Do 5dπ and 5gπ cross in LiH³⁺?

An electron in ℝ³ has H = −½Δ − 3/r_A − 1/r_B in atomic units, with A and B fixed R apart. In ξ = (r_A+r_B)/R and η = (r_B−r_A)/R, the level 5dπ has axial angular momentum m = 1, 2 nodes in ξ and one node in η, and 5gπ has m = 1, no node in ξ and 3 nodes in η (the names are those of the united atom). Are their energies E(R) ever equal?

Bounds are rounded outwards (lower ones down, upper ones up). The column "apart by at least" and the percentage come from the printed bounds.

5dπ starts from charge 4's 5d as −8/25 − 0.003657R². 4pπ and 5dπ never cross, so at large R they end at −9/32 (n = 4 on A) and −9/50 (n = 5 on A), 5dπ with parabolic numbers n₁ = 2, n₂ = 1. There it is about −9/50 − 1/R + 5/(2R²).
5gπ starts from charge 4's 5g as −8/25 − 0.0009420R². 2pπ, 3dπ, 4fπ and 5gπ never cross, so at large R they end at −9/8 (n = 2 on A), −1/2 (n = 3 on A), −9/32 (n = 4 on A) and −9/50 (n = 5 on A), 5gπ with parabolic numbers n₁ = 0, n₂ = 3. There it is about −9/50 − 1/R − 15/(2R²).
These series put 5dπ lower at small R and 5gπ lower at large R.

With E = −2p²/R², 2r_Ar_B(H−E) is the sum of X = −∂(ξ²−1)∂ + 1/(ξ²−1) + p²(ξ²−1) − 4Rξ on ξ > 1 and Y = −∂(1−η²)∂ + 1/(1−η²) + p²(1−η²) − 2Rη on |η| < 1. 5dπ pairs X's third eigenvalue α with Y's second β, and 5gπ the lowest with the fourth. As α + β grows with p and vanishes at the level, a level is above a trial energy exactly when its α + β > 0 there. On Laguerre and Legendre series, X and Y are diagonal plus a sum of squares. Dropping the squares beyond a cut gives exact floors under α and β, and zeroing the coefficients beyond it gives ceilings.
At R = 1.2 and p = 0.4815, 5dπ has α ≤ −6.21 and β ≤ 6.20, so α + β ≤ −0.01; 5gπ has α ≥ −20.11 and β ≥ 20.15, so α + β ≥ 0.04. So 5dπ < −2(0.4815/1.2)² < 5gπ.
At R = 2 and p = 0.802, 5dπ has α ≥ −6.46 and β ≥ 6.52, so α + β ≥ 0.06; 5gπ has α ≤ −20.57 and β ≤ 20.43, so α + β ≤ −0.14. So 5gπ < −2(0.802/2)² < 5dπ.
Hence they cross between 1.2 and 2. At 2, cuts at N Laguerre and L Legendre terms give:
N | L | 5gπ | 5dπ | apart by at least | time
4 | 5 | [−0.330, −0.323] | [−0.390, −0.317] | overlap | 6 ms
5 | 5 | [−0.330, −0.323] | [−0.347, −0.319] | overlap | 6 ms
6 | 5 | [−0.3294, −0.3236] | [−0.3201, −0.3199] | 0.0035 | 7 ms
6 | 7 | [−0.32385, −0.32384] | [−0.32000, −0.31999] | 0.00384 | 6 ms

Bisecting [1.2, 2], with cuts that enclose each level to 1/30 of their difference before rounding:
R | 5dπ | 5gπ | lower | N, L (each the larger of the two levels')
1.5 | [−0.322179, −0.322178] | [−0.322146, −0.322145] | 5dπ | 8, 7
1.8 | [−0.3212, −0.3211] | [−0.3232, −0.3231] | 5gπ | 7, 7
1.6 | [−0.32192, −0.32191] | [−0.32245, −0.32244] | 5gπ | 7, 7
1.55 | [−0.32207, −0.32205] | [−0.32230, −0.32229] | 5gπ | 8, 7
1.52 | [−0.322133, −0.322132] | [−0.322205, −0.322202] | 5gπ | 8, 7
1.51 | [−0.322157, −0.322155] | [−0.322175, −0.322174] | 5gπ | 8, 7
1.505 | [−0.3221673, −0.3221670] | [−0.3221598, −0.3221597] | 5dπ | 8, 8
A crossing lies in [1.505, 1.51], a range of 0.33%. The product RE falls as R grows, by the virial theorem, so the energy there is between 1.51×(−0.32216)/1.505 ≥ −0.3233 and 1.505×(−0.32216)/1.51 ≤ −0.3210, using long cuts for 5dπ's floor at 1.51 and its ceiling at 1.505.

There, uncertified, 5dπ has kinetic energy 0.3188, ⟨ξ⟩ = 4.56 and ⟨η⟩ = −0.05 in its eigenfunctions of X and Y, and 5gπ has 0.3265, 7.41 and −0.03, so the slopes differ by 0.0077/1.51 ≈ 0.0051. Both have m = 1, yet the non-crossing rule fails, because α is a further conserved quantity: about −6.31 for 5dπ and −20.2 for 5gπ.

Since RE falls, on a stretch [x, y] the difference 5dπ − 5gπ is at least (y × 5dπ's floor at y − x × 5gπ's ceiling at x)/y:
on [3.69, 4], (3.69×0.333 − 4×0.3)/4 ≥ 0.00719;
on [3.45, 3.69], (3.45×0.331 − 3.69×0.304)/3.69 ≥ 0.00547;
on [3.26, 3.45], (3.26×0.33 − 3.45×0.307)/3.45 ≥ 0.00482;
on [3.1, 3.26], (3.1×0.329 − 3.26×0.309)/3.26 ≥ 0.00385;
on [2.97, 3.1], (2.97×0.328 − 3.1×0.31)/3.1 ≥ 0.00424;
on [2.86, 2.97], (2.86×0.328 − 2.97×0.312)/2.97 ≥ 0.00385;
on [2.76, 2.86], (2.76×0.327 − 2.86×0.313)/2.86 ≥ 0.00256;
on [2, 2.002], (2×0.3238 − 2.002×0.32)/2.002 ≥ 0.00347.
With 18 more such stretches, not shown, that excludes a crossing from 2 to 4.